Order of two Bloch levels at k = (0, 1, 0) in a body-centred orthorhombic lattice with space group Ibca

A particle in the infinite continuum has H = −∇² + V, with

V = −2.5 C₁ + 1.5 C₂
C₁ = sin x sin 2y cos z
C₂ = cos x sin y sin 2z

The coordinates are the phases bᵢ·r of the conventional cell's reciprocal basis, so ∇² = ∂x² + 0.75∂y² + 1.25∂z², with energies in units of ħ²b₁²/2m. Reciprocal vectors G = (h, j, l) have integer entries with h + j + l even, and |G|² = h² + 0.75j² + 1.25l².

At Bloch vector k = (0, 1, 0), sector A is even under (x, y, z) → (−x, y, z + π) and (−x + π, y, −z), and odd under (x + π, −y, z). Sector B is even under (−x, y, z + π), (x + π, −y, z) and (−x + π, y, −z). Bound their lowest levels, E_A and E_B, and Δ = E_B − E_A.

Bounds are rounded outwards (lower ones down, upper ones up). Percentages, and bounds on Δ for this V, come from the printed numbers.

Term by term V ≥ −(2.5×1 + 1.5×1) = −4, and subdividing the cell proves V ≥ v = −2.51.

Sector A has symmetrized waves of kinetic energy 0.75, 3, 4.75, …, of which 14 are needed.

function | kinetic energy t | mean square
f₁ = sin y | 0.75 | 1/2
f₂ = sin x cos y cos z | 3 | 1/8
f₃ = cos 2x sin y | 4.75 | 1/4
f₄ = sin y cos 2z | 5.75 | 1/4
f₅ = cos x sin 2z | 6 | 1/4
f₆ = sin 3y | 6.75 | 1/2
f₇ = sin 2x sin 2y sin z | 8.25 | 1/8
f₈ = sin x cos 3y cos z | 9 | 1/8
f₉ = cos x cos 2y sin 2z | 9 | 1/8
f₁₀ = cos 2x sin y cos 2z | 9.75 | 1/8
f₁₁ = cos 2x sin 3y | 10.75 | 1/4
f₁₂ = sin 3y cos 2z | 11.75 | 1/4
f₁₃ = cos 2x sin 3y cos 2z | 15.75 | 1/8
f₁₄ = sin 2x sin 2y sin 3z | 18.25 | 1/8

C₁f₁ = (1/2) f₂ − (1/2) f₈
C₂f₁ = (1/2) f₅ − (1/2) f₉
Vf₁ = −1.25 f₂ + 0.75 f₅ + 1.25 f₈ − 0.75 f₉
C₁f₂ = (1/8) f₁ − (1/8) f₃ + (1/8) f₄ + (1/8) f₆ − (1/8) f₁₀ − (1/8) f₁₁ + (1/8) f₁₂ − (1/8) f₁₃
C₂f₂ = (1/8) f₇ + (1/8) f₁₄
Vf₂ = −0.3125 f₁ + 0.3125 f₃ − 0.3125 f₄ − 0.3125 f₆ + 0.1875 f₇ + 0.3125 f₁₀ + 0.3125 f₁₁ − 0.3125 f₁₂ + 0.3125 f₁₃ + 0.1875 f₁₄

So f₁ has energy θ = 0.75, and squared couplings (after normalization) w₂ = 1.25²/4 = 0.390625, w₅ = 0.75²/2 = 0.28125, w₈ = 1.25²/4 = 0.390625 and w₉ = 0.75²/4 = 0.140625. Orthogonal to f₁ and f₂, H ≥ t + v ≥ 4.75 − 2.51 = 2.24. So E = 0.398 is a lower bound if the Schur complement of H − E on f₁ and f₂ is nonnegative. Each other function lowers that by at most the product of its couplings over t + v − E, which leaves 1/2 × [[a, b], [b, c]], with
a = 0.352 − 0.28125/3.092 − 0.53125/6.092 ≥ 0.1738
c = 0.6505 − (25/512)/1.842 − (25/512)/2.842 − (25/256)/3.842 − (9/1024)/5.342 − (25/1024)/6.842 − (25/512)/7.842 − (25/512)/8.842 − (25/1024)/12.842 − (9/1024)/15.342 ≥ 0.5619
b = −0.3125
As a > 0 and ac ≥ b², E_A ≥ 0.398. From above, f₁ + u f₂ has energy (0.75 − 0.625 u + 0.75 u²)/(1 + 0.25 u²), and u = 0.52 gives E_A ≤ 0.589.

Sector B starts at t = 0.75, 3, 4.75, …, of which 15 are needed.

function | t | mean square
g₁ = cos y | 0.75 | 1/2
g₂ = sin x sin y cos z | 3 | 1/8
g₃ = cos 2x cos y | 4.75 | 1/4
g₄ = sin 2x sin z | 5.25 | 1/4
g₅ = cos y cos 2z | 5.75 | 1/4
g₆ = cos 3y | 6.75 | 1/2
g₇ = sin 2x cos 2y sin z | 8.25 | 1/8
g₈ = sin x sin 3y cos z | 9 | 1/8
g₉ = cos x sin 2y sin 2z | 9 | 1/8
g₁₀ = cos 2x cos y cos 2z | 9.75 | 1/8
g₁₁ = cos 2x cos 3y | 10.75 | 1/4
g₁₂ = cos 3y cos 2z | 11.75 | 1/4
g₁₃ = sin 2x sin 3z | 15.25 | 1/4
g₁₄ = cos 2x cos 3y cos 2z | 15.75 | 1/8
g₁₅ = sin 2x cos 2y sin 3z | 18.25 | 1/8

C₁g₁ = (1/2) g₂ + (1/2) g₈
C₂g₁ = (1/2) g₉
Vg₁ = −1.25 g₂ − 1.25 g₈ + 0.75 g₉
C₁g₂ = (1/8) g₁ − (1/8) g₃ + (1/8) g₅ − (1/8) g₆ − (1/8) g₁₀ + (1/8) g₁₁ − (1/8) g₁₂ + (1/8) g₁₄
C₂g₂ = (1/8) g₄ − (1/8) g₇ + (1/8) g₁₃ − (1/8) g₁₅
Vg₂ = −0.3125 g₁ + 0.3125 g₃ + 0.1875 g₄ − 0.3125 g₅ + 0.3125 g₆ − 0.1875 g₇ + 0.3125 g₁₀ − 0.3125 g₁₁ + 0.3125 g₁₂ + 0.1875 g₁₃ − 0.3125 g₁₄ − 0.1875 g₁₅

Here θ = 0.75, and w₂ = 1.25²/4 = 0.390625, w₈ = 1.25²/4 = 0.390625 and w₉ = 0.75²/4 = 0.140625. Keeping g₁ and g₂, with E = 0.477 below 4.75 − 2.51:
a = 0.273 − 0.53125/6.013 ≥ 0.1846
c = 0.63075 − (25/512)/1.763 − (9/512)/2.263 − (25/512)/2.763 − (25/256)/3.763 − (9/1024)/5.263 − (25/1024)/6.763 − (25/512)/7.763 − (25/512)/8.763 − (9/512)/12.263 − (25/1024)/12.763 − (9/1024)/15.263 ≥ 0.5305
b = −0.3125
As a > 0 and ac ≥ b², E_B ≥ 0.477. From above, g₁ + u g₂ has energy (0.75 − 0.625 u + 0.75 u²)/(1 + 0.25 u²), and u = 0.52 gives E_B ≤ 0.589.

So far −0.112 ≤ Δ ≤ 0.191, which leaves the order open. Now let P project on a sector's n functions of least kinetic energy, listed above or not. Ritz's upper bound ignores the rest. Schur's lower bound keeps the couplings to them, but lowers V to −2.51 among them. Aronszajn's lowers W = V + 2.51 ≥ 0 to WP(PWP)⁻¹PW, and also bounds the second level, which Temple's inequality needs.

sector | n | Ritz (upper) | Schur | Aronszajn | Temple | (upper − best lower)/splitting | time
A | 1 | 0.75 | −0.09 | 0.02 | −2.15 | 1684% | 4 ms
A | 3 | 0.59 | 0.40 | 0.41 | 0.16 | 415% | 4 ms
A | 7 | 0.531 | 0.441 | 0.447 | 0.285 | 194% | 5 ms
A | 16 | 0.4672 | 0.4658 | 0.4659 | 0.4581 | 3.0% | 6 ms
A | 36 | 0.466110 | 0.466042 | 0.466043 | 0.465404 | 0.15% | 8 ms
A | 80 | 0.46604847 | 0.46604827 | 0.46604827 | 0.46604485 | 0.00046% | 18 ms
B | 1 | 0.75 | −0.06 | 0.05 | −1.11 | 1615% | 4 ms
B | 3 | 0.586 | 0.480 | 0.488 | 0.271 | 226% | 4 ms
B | 7 | 0.577 | 0.482 | 0.489 | 0.316 | 203% | 5 ms
B | 16 | 0.50994 | 0.50932 | 0.50934 | 0.50534 | 1.4% | 5 ms
B | 36 | 0.509462 | 0.509392 | 0.509392 | 0.508710 | 0.16% | 7 ms
B | 81 | 0.50939837 | 0.50939829 | 0.50939829 | 0.50939685 | 0.00018% | 17 ms

Hence 0.04334982 ≤ Δ ≤ 0.04335010, and A is lower. Among all the levels at this k (uncertified), E_A is band 1 and E_B is band 2.

First-order perturbation theory gives Δ = 0, missing the splitting. Second order gives 0.75 − 0.390625/2.25 − 0.28125/5.25 − 0.53125/8.25 ≈ 0.4584 for A, which is provably too low, by about 18% of |Δ|. For B it gives 0.75 − 0.390625/2.25 − 0.53125/8.25 ≈ 0.5120, which is provably too high, by about 6.0% of |Δ|.

By Hellmann–Feynman, ⟨C⟩ is a level's slope in that term's amplitude. Every term has mean 0 in f₁ and g₁. The means in the converged states are uncertified, and the last column is proved.

term | mean in state A | in state B | Δ without the term
C₁ | 0.17 | 0.18 | [0.0534, 0.0535]
C₂ | −0.08 | −0.02 | [−0.000001, 0.000001]